The mean square radius and kinetic energy of a valence electron in Hellmann's pseudopotential, for l = 1

One particle moves in the 3D continuum with H = −½∇² + V, where V = −1/r + 3 exp(−2r)/r. Its lowest state with angular momentum l = 1 is ψ, with energy E₀. Enclose the mean square radius ⟨r²⟩ and the kinetic energy ⟨T⟩, using trial functions that are r exp(−κr) times a polynomial of n terms. Bounds are rounded outwards. Widths are taken from the printed bounds; other table entries, intermediate steps and diagnostics use unrounded values.

The bound τ is rounded up, except where it multiplies another number. The table's energies E and the margin after “within” are rounded up too.

The core term is positive, so V ≥ −1/r, and the second l = 1 level is at least that Coulomb problem's, β = −1/18.

Take the radial trial function φ = g = r exp(−3r/8). Averages over the density g²r² are [rᵏ exp(−μr)] = (81/8192)(k + 4)!/(3/4 + μ)^(k + 5). Hφ = hg, with h = −1/(4r) − 9/128 + 3 exp(−2r)/r. So E = [h] = −3/64 − 9/128 + 729/234256 = −213783/1874048 ≈ −0.11408, and [h²] ≈ 3/1024 + 27/4096 + 81/16384 − 243/170368 − 0.0004376222 + 729/438976 ≈ 0.0142621, which before rounding leaves the variance σ² ≈ 0.0012488. By Temple and Eckart, φ's angle to ψ has tan θ ≤ τ = σ/(β − E) = 0.035339/0.058520 ≈ 0.6039.

A small angle alone does not bound an unbounded A. But expanding ⟨ψ|A|φ⟩ about either state shows that their means differ by at most τ(Δ + Δ_ψ), where Δ and Δ_ψ are the standard deviations of A in φ and ψ. For A = r², φ has ⟨A⟩ = 160/3 ≈ 53.33 and ⟨A²⟩ = 143360/27, so Δ = 49.65. The gap limits ψ's spread: Aψ's excited part has the energy ½⟨A′²⟩, so Δ_ψ² ≤ ⟨A′²⟩/(2(β − E)) = 34.18⟨r²⟩. The unknown X = ⟨r²⟩ then obeys X ≤ 83.32 + 3.530√X, so X ≤ 122.4. From below, A ≥ 0 is enough (Weinhold): ⟨A⟩ ≥ ⟨ψ|A|φ⟩²/53.33 ≥ (53.33 − 0.6039×49.65)²/(53.33(1 + τ²)) ≈ 7.491.

Take A = T. For l = 1, the kinetic energy T obeys T/2 − 1/r ≥ −1/4, so T ≤ 2(H + 1/4). The error δ = φ − ψ cos θ has ‖δ‖² ≤ τ²/(1 + τ²) = 0.2673 and, by Temple, ⟨δ|H − E₀|δ⟩ = E − E₀ ≤ σ²/(β − E) = 0.021341. So ⟨δ|T|δ⟩ ≤ 2(0.0213 + 0.267×0.1359) ≈ 0.116. In φ, ⟨A⟩ = 9/128 ≈ 0.07031, and since √⟨A⟩ is a norm, cos θ √⟨A⟩ in ψ is within 0.340 of 0.2652. That gives [0.000, 0.500].

Each row takes the round κ with the least τ, in a range set by a numerical estimate of ⟨r⟩, with round coefficients up to n = 2 and Ritz vectors beyond, all evaluated in exact rationals. The times leave out the search:
n | κ | ms | E | σ | τ | ⟨r²⟩ in φ | in ψ | ⟨T⟩ in φ | in ψ
1 | 3/8 | 0.4 | −0.114075 | 0.0353 | 0.604 | 53.33 | [7, 123] | 0.07031 | [0.000, 0.500]
2 | 2/3 | 0.6 | −0.117359 | 0.0165 | 0.268 | 28.60 | [16.2, 45.1] | 0.1171 | [0.032, 0.274]
3 | no smaller τ found | – | – | – | – | – | – | – | –
4 | 3/4 | 3 | −0.118344 | 0.00353 | 0.0562 | 33.71 | [30.4, 37.3] | 0.1043 | [0.082, 0.129]
6 | 3/4 | 7 | −0.118385 | 0.00144 | 0.0230 | 34.39 | [32.9, 35.9] | 0.1035 | [0.094, 0.114]
8 | 5/8 | 9 | −0.118385 | 0.00117 | 0.0187 | 34.40 | [33.2, 35.7] | 0.1035 | [0.096, 0.112]
12 | 1 | 15 | −0.118385 | 0.000240 | 0.00382 | 34.40 | [34.16, 34.65] | 0.1035 | [0.1020, 0.1051]

The last intervals are 1.4% and 3.0% of their middles wide. Finite differences (uncertified) give ⟨r²⟩ = 34.40 and ⟨T⟩ = 0.1035, and the rest of the spectrum from −0.0534, so β keeps 97% of the gap. The worked φ's true tan θ is 0.25, against 0.61. For ⟨r²⟩, the true Δ_ψ is 30.9, against the last row's bound of 33.3.